Raising a lower bound a few Pauli strings at a time: 6 electrons in 6 orbitals of crotonaldehyde with its C1–C2–C3–C4 dihedral at 180°

Crotonaldehyde (C₄H₆O, SMILES C/C=C/C=O, with its heavy atoms numbered from the left), with its C1–C2–C3–C4 dihedral at 180°. Bond lengths in Å: C2–C3 1.33; C3–C4 1.46; C4–O 1.20. We keep 6 electrons in 6 localized RHF/6-31G orbitals, and freeze the other 32. Filled in the mean field: 1 = σ(C3–C4), 2 = π(C4–O), 3 = π(C2–C3). Empty: 4 = π*(C2–C3), 5 = π*(C4–O), 6 = σ*(C3–C4).

We keep only the states in which each of the orbital pairs (1, 6), (2, 5) and (3, 4) holds one up and one down electron. Each electron is then a qubit, which is 0 in the first orbital of its pair and 1 in the second. Qubits 1, 2 and 3 are the pairs' up electrons, and 4, 5 and 6 their down electrons. Leaving out states can only raise the energy, so a lower bound for these qubits is not one for the whole active space. In Pauli strings, with rounded coefficients in millihartree and without its constant or any very small terms, H is defined as the average of this sum and its image under the exchange of qubits 1 ↔ 4, 2 ↔ 5 and 3 ↔ 6:
−10 X1 − 1050 Z1 + 84 X2 − 430 Z2 + 21 X3 − 364 Z3 − 31 X1X2 + 10 X1Z2 + 2 Y1Y2 + 7 Z1X2 − 4 Z1Z2 − 39 X1X3 − 7 X1Z3 + 3 Y1Y3 + 4 Z1X3 + 152 X1X4 − 4 X1Z4 + 14 Z1Z4 − 61 X1X5 + 24 X1Z5 + 10 Z1X5 − 2 Z1Z5 − 71 X1X6 − 12 X1Z6 − 3 Z1X6 + 3 Z1Z6 − 20 X2X3 − 5 X2Z3 + 5 Y2Y3 + 3 Z2X3 + 4 Z2Z3 + 156 X2X5 − 103 X2Z5 + 23 Z2Z5 − 11 X2X6 + 7 X2Z6 + 12 Z2X6 − 3 Z2Z6 + 131 X3X6 − 36 X3Z6 + 9 Z3Z6

E₀ is the lowest eigenvalue of this H. Its energy is linear in the moments, the expectation values of Pauli strings. As H is real, we can take the state to be real, so that strings with an odd number of Y's have moment zero. We also average the state over the exchange, so that a string and its image have the same moment. Minimizing ⟨H⟩ over all values of the moments that meet a chosen set of necessary conditions is a semidefinite program, and gives a lower bound (the moment or sum-of-squares hierarchy, or bootstrap).

The conditions that we impose are:
- Box bounds: every moment is within ±1.
- The square O†O has ⟨O†O⟩ ≥ 0 for every real combination O of the operators in a chosen basis, so that their moment matrix ⟨A†B⟩ is positive semidefinite. The basis can hold 1 and any string on one or two qubits, times i if it has an odd number of Y's. Products follow from X² = Y² = Z² = 1, XY = iZ, YZ = iX and ZX = iY. A moment enters the program when it first appears in H or in a condition, so a larger basis can bring new unknowns. So we test a candidate on the known part of its matrix, leaving out the operators whose products with it are new moments.

This H is small enough to diagonalize, so we do that first. To make a trial state, we take the main kets of the exact lowest state, and optimize and round their amplitudes. This trial state, which we don't normalize, gives an upper bound. Its kets give the qubits in order, with Z = 1 on 0 and Z = −1 on 1.
ψ = 500|000000⟩ − 90|010010⟩ − 88|001001⟩ − 35|100100⟩ + 16|010000⟩ + 16|000010⟩ + 16|011011⟩ + 11|001100⟩ + 11|100001⟩ + 10|010100⟩ + 10|100010⟩ + 8|011000⟩ + 8|000011⟩ + 7|110110⟩ + 7|101101⟩ + 6|001000⟩ + 6|000001⟩ − 3|011001⟩ − 3|001011⟩ + 2|101000⟩ − 2|011010⟩ − 2|011110⟩ + 2|000101⟩ − 2|011101⟩ − 2|010011⟩ − 2|110011⟩ − 2|101011⟩ − |111111⟩
Its energy is U ≈ −1865.211, and its correlation energy, counted from its first ket, is 65. By the gap we mean U minus the lower bound, and by a gain or loss a rise or fall of the lower bound. We also use E₀ to judge our progress and decide when to stop.

We start with these operators in the basis:
Basis: 1
The bound is then −2950.

At each step we look for single operators or small groups that would rule out the current minimizer, and shortlist them, mainly by cheap estimates that use ψ. We try each candidate by solving again, and keep the one that raises the bound most per operator. Those that we show or work through are picked afterwards: the winner, and a sample that favours large gains and violations. Choices are made before rounding, and ties or very near ties are broken arbitrarily. Gains, losses and computed bounds follow from the rounded gaps, so a very small gain or loss shows as zero. Moments, matrix entries, weights and other diagnostics are each rounded from unrounded values, so they can disagree in the last digits, or show as zero when small. Numbers are computed in floating point unless they are called proved. Proved bounds are rounded outwards, and the windows between them come from the printed numbers, as do percentages. By the minimizer we mean the optimal moments, taken near their analytic centre if they aren't unique.

In tables, O combines the new operators, and perhaps some already in the basis, so that its square has a negative average at the minimizer.

Steps 1 to 4, showing only what we keep:
step | gap | add | O | ⟨O†O⟩ | in ψ | gain
1 | 1085 | X2, Z5 | X2 − Z5 + 1 | −3.0 | 1.1 | 168
2 | 917 | iX2Y5 | Z5 + 0.7 iX2Y5 − 0.7 | −0.82 | 0.19 | 133
3 | 784 | iX1Y5 | iX1Y5 − 0.8 Z5 − 0.8 iX2Y5 | −1.3 | 1.8 | 76
4 | 708 | X3, X4, X6 | X3 − X4 + X6 + 1 | −8.0 | 3.3 | 163

The dual solution is a certificate: it writes ⟨H⟩ as the bound plus nonnegative terms, such as weighted squares. A term's slack is its value in ψ, so the slacks add up to the gap and show where the bound, or ψ, falls short. In a tight certificate, an operator's square can therefore have a large weight only if the operator nearly annihilates ψ. A certificate's split into squares isn't unique, so squares that we quote in different places can come from different splits.

Step 5. The gap is 545. We try 29 candidates, and show 9.
Terms with most slack, taking at most one from each block: 152(1 + ⟨X1X4⟩) has 131; the square of X3 + 0.66 X6 − 0.36 X4 − 0.11 X2 + … with weight 99 has 110; 23(1 + ⟨Z2Z5⟩) has 46.
The off-diagonal moments that lower the minimizer's energy most, relative to ψ, are ⟨X1X4⟩ = −1 (−0.14 in ψ; coefficient 152 in ⟨H⟩, counting every term with this moment), ⟨X3X6⟩ = −0.97 (−0.34 in ψ; coefficient 131 in ⟨H⟩) and ⟨X2Z5⟩ = 0.78 (0.07 in ψ; coefficient −103 in ⟨H⟩).
add | O | ⟨O†O⟩ | in ψ | gain
Z1 | Z1 + X3 − X4 | −2.8 | 3.0 | 23
Z2 | Z2 + Z5 − 1 | −2.9 | 1.3 | 51
iY3 | X3 + 0.7 iY3 + 0.7 X6 | −0.78 | 0.19 | 119
Z3 | Z3 − 0.9 X4 − 0.9 X6 | −2.3 | 2.6 | 46
Z3, Z6, iX1Y6 | Z6 + 0.9 Z3 − 0.8 X4 − 0.3 iX1Y6 − 0.8 | −5.9 | 2.1 | 116
iY4, iZ1Y4 | X4 + iY4 − iZ1Y4 | −3.0 | 1.0 | 61
Z2Z5 | Z5 − Z2Z5 − 1 | −2.9 | 1.3 | 50
iY3X4 | X3 + 0.7 X6 + 0.7 iY3X4 | −0.78 | 1.5 | 12
Z3X6 | Z3X6 − 0.7 X6 − 0.7 | −0.94 | 0.65 | 98
We keep iY3. To see why iY3 and X3 go together, note that iY3|000000⟩ = −X3|000000⟩. So this ket of ψ is annihilated by iY3 + X3. Its square averages to 0.12 in ψ, against 1.0 for iY3 alone. The new certificate has iY3 in the square of X3 + 0.98 iY3 + 0.35 X6 − 0.19 X4 + …, with weight 186.

Step 6. The gap is 426. We try 30 candidates, and show 10.
The minimizer has ⟨X1X2⟩ = 1 (−0.01 in ψ; coefficient −31 in ⟨H⟩), ⟨X1Z5⟩ = −1 (0.00 in ψ; coefficient 24 in ⟨H⟩) and ⟨X2Z5⟩ = 0.81 (0.07 in ψ; coefficient −103 in ⟨H⟩). For O = X1 − 0.9 X2 + 0.9 Z5,
⟨O†O⟩ = 2.62 − 1.8⟨X1X2⟩ + 1.8⟨X1Z5⟩ − 1.62⟨X2Z5⟩ = 2.62 − 1.80 − 1.80 − 1.31 = −2.29, against 2.5 in ψ.
Adding X1 would constrain ⟨X1X4⟩, ⟨X1Z5⟩ and ⟨X1X2⟩, whose box-bound terms have slack 131 + 24 + 6 = 161. It gains 53.
Other candidates:
add | O | ⟨O†O⟩ | in ψ | gain
X1, Z1, Z4 | X2 + Z4 − Z5 − 0.8 X1 + 0.8 Z1 | −11 | 2.6 | 109
X1, Z4 | X1 − X2 − Z4 + Z5 | −7.6 | 2.1 | 76
Z1 | Z1 + 0.9 X2 − 0.9 Z5 | −2.3 | 0.93 | 23
Z2 | Z2 + Z5 − 1 | −2.9 | 1.3 | 51
Z6 | Z5 + Z6 − 1 | −2.9 | 1.0 | 58
Z2X3 | X3 + iY3 − Z2X3 | −2.9 | 1.0 | 8
Z2Z5 | Z5 − Z2Z5 − 1 | −2.9 | 1.3 | 51
X3Z6 | X3 + iY3 − X3Z6 | −2.9 | 1.2 | 50
Z3X6 | Z3X6 − 0.7 X6 − 0.7 | −0.89 | 0.65 | 34
We keep Z6. Note that Z6|000000⟩ = |000000⟩. So this ket of ψ is annihilated by Z6 − 1. Its square averages to 0.12 in ψ, against 1.0 for Z6 alone. The new certificate has Z6 in the square of Z6 − 0.69 X3 − 0.66 iY3 − 0.89 + …, with weight 26, and its cross terms with Z6 supply all of the coefficient −36 of ⟨X3Z6⟩ in ⟨H⟩.

Step 7. The gap is 368. We try 29 candidates, and show 8.
Terms with most slack: 152(1 + ⟨X1X4⟩) has 131; 23(1 + ⟨Z2Z5⟩) has 46.
Off the diagonal, the energy is lowered most by ⟨X1X4⟩ = −1 (−0.14 in ψ; coefficient 152 in ⟨H⟩), ⟨X2Z5⟩ = 0.47 (0.07 in ψ; coefficient −103 in ⟨H⟩) and ⟨X1X2⟩ = 1 (−0.01 in ψ; coefficient −31 in ⟨H⟩).
The minimizer has ⟨Z1X5⟩ = −1 (0.05 in ψ; coefficient 10 in ⟨H⟩), ⟨X2Z5⟩ = 0.47 (0.07 in ψ; coefficient −103 in ⟨H⟩) and ⟨Z1Z2⟩ = 1. For O = Z4 + 0.8 X2 − 0.8 Z5,
⟨O†O⟩ = 2.28 + 1.6⟨Z1X5⟩ − 1.6⟨Z1Z2⟩ − 1.28⟨X2Z5⟩ = 2.28 − 1.60 − 1.60 − 0.60 = −1.52, against 0.79 in ψ.
Adding Z4 would bring in the new moment ⟨Z1Z3⟩, and constrain ⟨Z1⟩, ⟨Z1X5⟩, ⟨Z1X3⟩ and ⟨Z1X6⟩, whose box-bound terms have slack 12 + 11 + 4 + 3 = 30. It gains 21.
Other candidates:
add | O | ⟨O†O⟩ | in ψ | gain
X1 | X1 + 0.9 Z5 − 0.9 Z6 | −2.3 | 1.2 | 66
Z1 | Z1 + Z6 − 1 | −2.9 | 1.0 | 22
Z2 | Z2 + Z5 − 1 | −2.8 | 1.3 | 63
iY4, Z1X4 | X4 + iY4 − Z1X4 | −3.0 | 1.0 | 56
X5 | iX1Y5 − 0.8 X5 − 0.8 iX2Y5 | −1.5 | 2.2 | 21
iY2Z3 | iY2Z3 + 0.8 X3 + 0.7 X2 | −0.82 | 0.89 | 15
iY3Z4 | X3 + iY3 − iY3Z4 | −2.9 | 1.0 | 6
We keep X1. The new certificate has X1 in the square of X4 + 0.99 X1 + 0.16 Z5 − 0.15 X3 + …, with weight 77, and its cross terms with X1 supply all of the coefficient 24 of ⟨X1Z5⟩ in ⟨H⟩.

Step 8. The gap is 302. We try 29 candidates, and show 11.
(a) The minimizer has ⟨Y2Y3⟩ = −1 (−0.03 in ψ; coefficient 5 in ⟨H⟩), ⟨X2Z3⟩ = 1 (0.05 in ψ; coefficient −5 in ⟨H⟩) and ⟨Z2X3⟩ = 0.22. For O = iY5Z6 − 0.8 Z5 + 0.8 X6,
⟨O†O⟩ = 2.28 − 1.6⟨X2Z3⟩ + 1.6⟨Y2Y3⟩ − 1.28⟨Z2X3⟩ = 2.28 − 1.60 − 1.60 − 0.28 = −1.20, against 2.1 in ψ.
Adding iY5Z6 would bring in the new moment ⟨Y2Z3Y6⟩, and constrain ⟨Y2Y3⟩ and ⟨X2Z3⟩, whose box-bound terms have slack 5 + 5 = 10. It gains 7. The new minimizer satisfies this square mainly by moving ⟨X2Z3⟩ from 1 to 0.09.
(b) The minimizer has ⟨Y1Y3⟩ = −1 (−0.02 in ψ; coefficient 3 in ⟨H⟩) and ⟨Z1⟩ = 1. For O = iY1 + 0.7 X1 + 0.7 iY3,
⟨O†O⟩ = 1.98 − 1.4⟨Z1⟩ + 1.4⟨Y1Y3⟩ = 1.98 − 1.40 − 1.40 = −0.82, against 0.57 in ψ.
Adding iY1 would bring in the new moment ⟨Y1X2Y5⟩, and constrain ⟨Z1⟩ and ⟨Y1Y3⟩, whose box-bound terms have slack 12 + 3 = 15. It gains 143.
Gains from other candidates: Z1 → 23; iY2 → 14; iY4 → 136; Z4 → 20; X1Z4 → 130; Z1X4 → 130; iY2Z3 → 11; iY3Z4 → 5; iX5Y6 → 6.
We keep iY1. Note that iY1|000000⟩ = −X1|000000⟩. So this ket of ψ is annihilated by iY1 + X1. Its square averages to 0.023 in ψ, against 1.0 for iY1 alone. The new certificate has iY1 in the square of X1 + 0.99 iY1 + 0.14 X4 − 0.05 X6 + …, with weight 531.

Step 9. The gap is 158.8. We try 29 candidates, and show 9.
Terms with most slack: 23(1 + ⟨Z2Z5⟩) has 46; 14(1 + ⟨Z1Z4⟩) has 28.
Off the diagonal, the energy is lowered most by ⟨X2Z5⟩ = 0.37 (0.07 in ψ; coefficient −103 in ⟨H⟩), ⟨X2X6⟩ = 0.98 (−0.01 in ψ; coefficient −11 in ⟨H⟩), ⟨Z1X5⟩ = −1 (0.05 in ψ; coefficient 10 in ⟨H⟩) and ⟨Z1X2⟩ = −1 (0.05 in ψ; coefficient 7 in ⟨H⟩).
The minimizer has ⟨Z1X2⟩ = −1 (0.05 in ψ; coefficient 7 in ⟨H⟩), ⟨X2X6⟩ = 0.98 (−0.01 in ψ; coefficient −11 in ⟨H⟩) and ⟨Z1X6⟩ = 1 (0.02 in ψ; coefficient −3 in ⟨H⟩). For O = Z1 + X2 − X6,
⟨O†O⟩ = 3 + 2⟨Z1X2⟩ − 2⟨Z1X6⟩ − 2⟨X2X6⟩ = 3.00 − 2.00 − 2.00 − 1.96 = −2.96, against 3.1 in ψ.
Adding Z1 would bring in the new moment ⟨Y1Y5⟩, and constrain ⟨Z1X2⟩, ⟨Z1Z6⟩, ⟨Z1X3⟩, ⟨X1Z4⟩ and ⟨Z1X6⟩, whose box-bound terms have slack 7 + 6 + 4 + 4 + 3 = 24. It gains 24.0.
Other candidates:
add | O | ⟨O†O⟩ | in ψ | gain
Z2 | Z2 + Z5 − Z6 | −2.7 | 1.5 | 41.0
Z3 | Z3 + Z6 − 1 | −2.8 | 1.2 | 20.4
Z1X4 | Z1X4 − 0.7 X4 − 0.7 | −0.80 | 0.60 | 3.7
X1X5 | iY1 + 0.8 X1 − 0.8 X1X5 | −1.1 | 0.71 | 9.1
iY1Z6 | X1 + iY1 − iY1Z6 | −2.9 | 1.0 | 5.8
Z1Z6 | Z6 − Z1Z6 − 1 | −2.9 | 1.0 | 5.8
Z2Z5 | Z5 − Z2Z5 − 1 | −2.7 | 1.3 | 45.3
X3Z6 | X3 + iY3 − X3Z6 | −2.8 | 1.2 | 18.2
We keep Z2Z5. Note that Z2Z5|000000⟩ = Z5|000000⟩. So this ket of ψ is annihilated by Z2Z5 − Z5. Its square averages to 0.13 in ψ, against 1.0 for Z2Z5 alone. The new certificate has Z2Z5 in the square of Z5 − 0.45 Z2Z5 + 0.33 iX2Y5 − 0.49 + …, with weight 53.

Step 10. The gap is 113.5. We try 29 candidates, and show 9.
Off the diagonal, the energy is lowered most by ⟨X2Z5⟩ = 0.20 (0.07 in ψ; coefficient −103 in ⟨H⟩), ⟨X2X6⟩ = 0.96 (−0.01 in ψ; coefficient −11 in ⟨H⟩), ⟨Z1X5⟩ = −1 (0.05 in ψ; coefficient 10 in ⟨H⟩) and ⟨Z1X2⟩ = −1 (0.05 in ψ; coefficient 7 in ⟨H⟩).
The minimizer has ⟨Z3Z6⟩ = −1 (1.00 in ψ) and ⟨Z3⟩ = 0.95. For O = Z3 + Z6 − 1,
⟨O†O⟩ = 3 + 2⟨Z3Z6⟩ − 4⟨Z3⟩ = 3.00 − 2.00 − 3.80 = −2.80, against 1.2 in ψ.
Adding Z3 would constrain ⟨Z3Z6⟩, ⟨X2Z3⟩ and ⟨Z2Z6⟩, whose box-bound terms have slack 18 + 5 + 0 = 23. It gains 21.7.
Other candidates:
add | O | ⟨O†O⟩ | in ψ | gain
Z1 | Z1 + X2 − X6 | −2.9 | 3.1 | 22.6
X1Z4 | X1 + iY1 − X1Z4 | −3.0 | 1.0 | 31.7
iY1Z4 | X1 + iY1 − iY1Z4 | −3.0 | 1.0 | 27.7
X1X5 | iY1 + 0.7 X1 − 0.7 X1X5 | −0.78 | 0.62 | 8.1
iY1Z6 | X1 + iY1 − iY1Z6 | −2.9 | 1.0 | 5.8
Z1Z6 | Z6 − Z1Z6 − 1 | −2.9 | 1.0 | 5.8
X2Z4 | X2Z4 − 0.7 X2 + 0.7 | −0.78 | 0.62 | 8.0
Z3Z6 | Z6 − Z3Z6 − 1 | −2.8 | 1.2 | 16.8
We keep X1Z4. Note that X1Z4|000000⟩ = X1|000000⟩. So this ket of ψ is annihilated by X1Z4 − X1. Its square averages to 0.023 in ψ, against 1.0 for X1Z4 alone. The new certificate has X1Z4 in the square of X1 − 0.81 X1Z4 + 0.18 iY1 + 0.05 + …, with weight 48, and its cross terms with X1Z4 supply all of the coefficient −4 of ⟨X1Z4⟩ in ⟨H⟩.

Step 11. The gap is 81.8. We try 29 candidates, and show 11.
Terms with most slack: 9.0(1 + ⟨Z3Z6⟩) has 18; the square of Z5 + 0.34 iX2Y5 − 0.29 X2 − 0.84 + … with weight 159 has 15.
(a) The minimizer has ⟨Z1Z6⟩ = −1 (0.93 in ψ), ⟨Z1⟩ = 0.99 and ⟨Z3⟩ = 0.95. For O = X3 + iY3 − X3Z4,
⟨O†O⟩ = 3 − 2⟨Z3⟩ − 2⟨Z1⟩ + 2⟨Z1Z6⟩ = 3.00 − 1.90 − 1.98 − 2.00 = −2.88, against 1.0 in ψ.
Adding X3Z4 would bring in 5 new moments, and constrain ⟨Z1Z6⟩ and ⟨Z1X6⟩, whose box-bound terms have slack 6 + 3 = 9. It gains 8.3.
(b) The minimizer has ⟨Z3Z6⟩ = −1 (1.00 in ψ). For O = Z3 + Z6 − 1,
⟨O†O⟩ = 3 + 2⟨Z3Z6⟩ − 4⟨Z3⟩ = 3.00 − 2.00 − 3.80 = −2.80, against 1.2 in ψ.
Adding Z3 would bring in the new moment ⟨X1Z3Z4⟩, and constrain ⟨Z3Z6⟩, ⟨X2Z3⟩ and ⟨Z2Z6⟩, whose box-bound terms have slack 18 + 5 + 0 = 23. It gains 21.7.
Gains from other candidates: Z1 → 18.8; Z4 and X5 → 34.1; Z1X2 and X2X5 → 15.2; iZ1Y5 → 13.3; iY1Z6 → 5.8; X3Z6 → 18.1; iY3Z6 → 16.8; Z3Z6 → 16.8; iX5Y6 → 7.1.
We keep Z3.

Step 12. The gap is 60.1. We try 30 candidates, and show 7.
Terms with most slack: the square of Z5 + 0.33 iX2Y5 − 0.29 X2 − 0.85 + … with weight 175 has 15; 10(1 + ⟨Z1X5⟩) has 11; 7.0(1 + ⟨Z1X2⟩) has 7.
(a) The minimizer has ⟨Z1Z6⟩ = −1 (0.93 in ψ), ⟨Z1⟩ = 0.99 and ⟨Z3⟩ = 0.93. For O = Z3 + Z4 − 1,
⟨O†O⟩ = 3 + 2⟨Z1Z6⟩ − 2⟨Z3⟩ − 2⟨Z1⟩ = 3.00 − 2.00 − 1.86 − 1.98 = −2.84, against 1.0 in ψ.
Adding Z4 would bring in the new moments ⟨Z1Z3⟩ and ⟨Z1Z2Z5⟩, and constrain ⟨Z1X5⟩, ⟨Z1Z6⟩, ⟨Z1X3⟩, ⟨Z1X6⟩ and ⟨Z1Z2⟩, whose box-bound terms have slack 11 + 6 + 4 + 3 + 0 = 24. It gains 21.3.
(b) For O = Z1 + Z6 − 1,
⟨O†O⟩ = 3 + 2⟨Z1Z6⟩ − 2⟨Z1⟩ − 2⟨Z3⟩ = 3.00 − 2.00 − 1.98 − 1.86 = −2.84, against 1.0 in ψ.
Adding Z1 would bring in the new moments ⟨Z1Z3⟩, ⟨Y1Y5⟩ and ⟨Z1Z2Z5⟩, and constrain ⟨Z1X2⟩, ⟨Z1Z6⟩, ⟨Z1X3⟩, ⟨Z1X6⟩ and ⟨Z1Z5⟩, whose box-bound terms have slack 7 + 6 + 4 + 3 + 0 = 20. It gains 19.5.
Gains from other candidates: iY2 → 17.1; Z1X2 → 6.9; X1X3 → 6.9; Z1Z5 and Z5Z6 → 8.5; X3Z6 → 3.3.
We keep Z4. The new certificate has Z4 in the square of Z4 − 0.7 iY1 + 0.12 X2 − 0.96 + …, with weight 40, and its cross terms with Z4 supply all of the coefficient 10 of ⟨Z1X5⟩ in ⟨H⟩.

Step 13. The gap is 38.8. We try 30 candidates, and show 11.
Terms with most slack: the square of Z5 + 0.33 iX2Y5 − 0.32 X2 − 0.87 + … with weight 150 has 17; 7.0(1 + ⟨Z1X2⟩) has 7.
(a) The minimizer has ⟨Y1Y2⟩ = −1 (−0.01 in ψ; coefficient 2 in ⟨H⟩), ⟨Y2Y3⟩ = −1 (−0.03 in ψ; coefficient 5 in ⟨H⟩), ⟨Z2⟩ = 0.90 and ⟨Y1Y3⟩ = −0.02. For O = iY2 + 0.6 iY1 + 0.6 iY3 + 0.5 X2,
⟨O†O⟩ = 1.97 + 1.2⟨Y1Y2⟩ + 1.2⟨Y2Y3⟩ − ⟨Z2⟩ + 0.72⟨Y1Y3⟩ = 1.97 − 1.20 − 1.20 − 0.90 − 0.01 = −1.34, against 1.0 in ψ.
Adding iY2 would bring in the new moment ⟨X1Y2Y5⟩. It gains 18.1.
(b) The minimizer has ⟨Z1⟩ = 0.99. For O = X1 + 0.7 iY1 + 0.7 iZ1Y2,
⟨O†O⟩ = 1.98 − 1.4⟨Z1⟩ + 1.4⟨Y1Y2⟩ = 1.98 − 1.39 − 1.40 = −0.81, against 0.58 in ψ.
Adding iZ1Y2 would bring in the new moments ⟨Y1Y2Z4⟩, ⟨Z1Y2Y3⟩ and ⟨Z1X2Z5⟩. It gains 14.9.
Gains from other candidates: X1X2 → 4.7; iY1X2 → 5.7; iY2X3 → 4.4; Y2Y3 → 4.7; iZ2Y3 → 6.7; iY2Z5 and iY3Z5 → 15.9; Y4Y5 → 2.0; iZ4Y5 → 9.0; iX5Y6 → 5.3.
We keep iY2.

Step 14. The gap is 20.65. We try 30 candidates, and show 9.
Off the diagonal, the energy is lowered most by ⟨X2⟩ = −0.08 (0.05 in ψ; coefficient 84 in ⟨H⟩), ⟨X1X5⟩ = 0.22 (0.04 in ψ; coefficient −61 in ⟨H⟩), ⟨Z1X2⟩ = −1 (0.05 in ψ; coefficient 7 in ⟨H⟩) and ⟨X2X5⟩ = −0.38 (−0.35 in ψ; coefficient 156 in ⟨H⟩).
add | O | ⟨O†O⟩ | in ψ | gain
Z1 | Z1 + 0.7 X2 − 0.7 Z5 | −0.84 | 0.68 | 6.96
X5 | Z4 + 0.7 X5 − 0.7 Z6 | −0.75 | 0.71 | 16.89
Z1X2 | Z1X2 − 0.7 X2 + 0.7 | −0.72 | 0.62 | 6.25
Z1Z2 | Z1Z2 + 0.7 iY2 − 0.7 Z2Z5 | −0.84 | 0.68 | 6.35
X1X5 | X1Z4 − 0.7 X1 + 0.7 X1X5 | −0.72 | 0.62 | 6.46
Z2Z4, Z2X5, Z4X5 | Z2Z4 + Z2X5 − Z4X5 − 1 | −4.1 | 0.21 | 12.81
Z3Z6 | Z3 + Z6 − Z3Z6 − 1 | −0.55 | 0.48 | 1.38
Z4X5 | Z4 − Z4X5 − 1.4 | −1.4 | 1.2 | 8.01
iZ4Y5 | Z5 + 0.7 iZ4Y5 − 0.7 | −0.67 | 0.74 | 7.18
We keep X5.

With 17 operators added, the bound is −1868.97 and the gap is 3.76. We stop here to keep the program small.

Putting every allowed operator into the basis would leave a gap of 0.141.

To see which of the first 13 choices still matter, we take each out of the final basis in turn:
operators | gain when added | loss if removed now
X2, Z5 | 168 | 340
iX2Y5 | 133 | 7.20
iX1Y5 | 76 | 0.00
X3, X4, X6 | 163 | 454
iY3 | 119 | 113.4
Z6 | 58 | 29.5
X1 | 66 | 209.0
iY1 | 143 | 47.4
Z2Z5 | 45.3 | 45.8
X1Z4 | 31.7 | 28.1
Z3 | 21.7 | 25.38
Z4 | 21.3 | 30.6
iY2 | 18.1 | 21.92

A cheaper search takes the candidate with the highest score per operator at each step, without trying the others. Let −v be the lowest eigenvalue that the candidate's block would have at the minimizer, and s the average in ψ of that eigenvector's square. From the same start, each score picks up to 13 operators, and stops sooner if it finds no candidate that fits. These are its picks, and the gap after each:
By the violation v: X1, X2 and X4 → 993; Z3 → 962; X6 → 815; Z5 → 652; Z4 → 612; Z2 → 543; Z1 → 504; Z6 → 478; iY1Z2 → 380; X5 → 307; iZ2Y3 → 299.1.
By the relative violation v/(v + s): Z1 and Z6 → 1079; iX3Y6 → 971; Z5 → 963; iX2Y5 → 835; Z4 → 806; Z3 → 790; iY3X6 → 788; Z2 → 748; iY2X5 → 742; X1 → 677; X5 → 465; Z2X5 → 460.
By their product v²/(v + s): X1, X2 and Z5 → 875; Z6 → 847; Z1 → 831; Z4 → 789; X3 → 714; Z3 → 684; Z2 → 626; X5 → 528; X6 → 461; iX1Y3 → 432; iY2X3 → 419.
The search above left 81.8 after 13 operators.

The sum-of-squares certificate for the conditions that we chose, rounded to rational numbers and verified in exact arithmetic, proves E₀ ≥ −1868.97. These are some of its main squares:
weight | operator | slack
515 | X1 + 0.91 iY1 + 0.15 X4 − 0.08 X1Z4 + … | 0.28
175 | X3 + 0.93 iY3 + 0.37 X6 + 0.11 + … | 0.63
162 | X2 + 0.94 iY2 + 0.33 X5 − 0.3 Z5 + … | 0.13
57 | Z5 − 0.48 Z2Z5 + 0.35 iX2Y5 − 0.48 + … | 0.12
30 | X1Z4 + iY1 − 0.54 Z4 + 0.55 + … | 0.33
7.7 | Z4 + 0.16 Z3 + 0.11 X6 − 1.08 + … | 0.32

With the trial state, we have proved −1868.97 ≤ E₀ ≤ −1865.21, a window of 3.76, or 5.8% of ψ's correlation energy. Our earlier diagonalization gave E₀ ≈ −1865.35, so the lower bound is off by 3.62 and the upper by 0.14.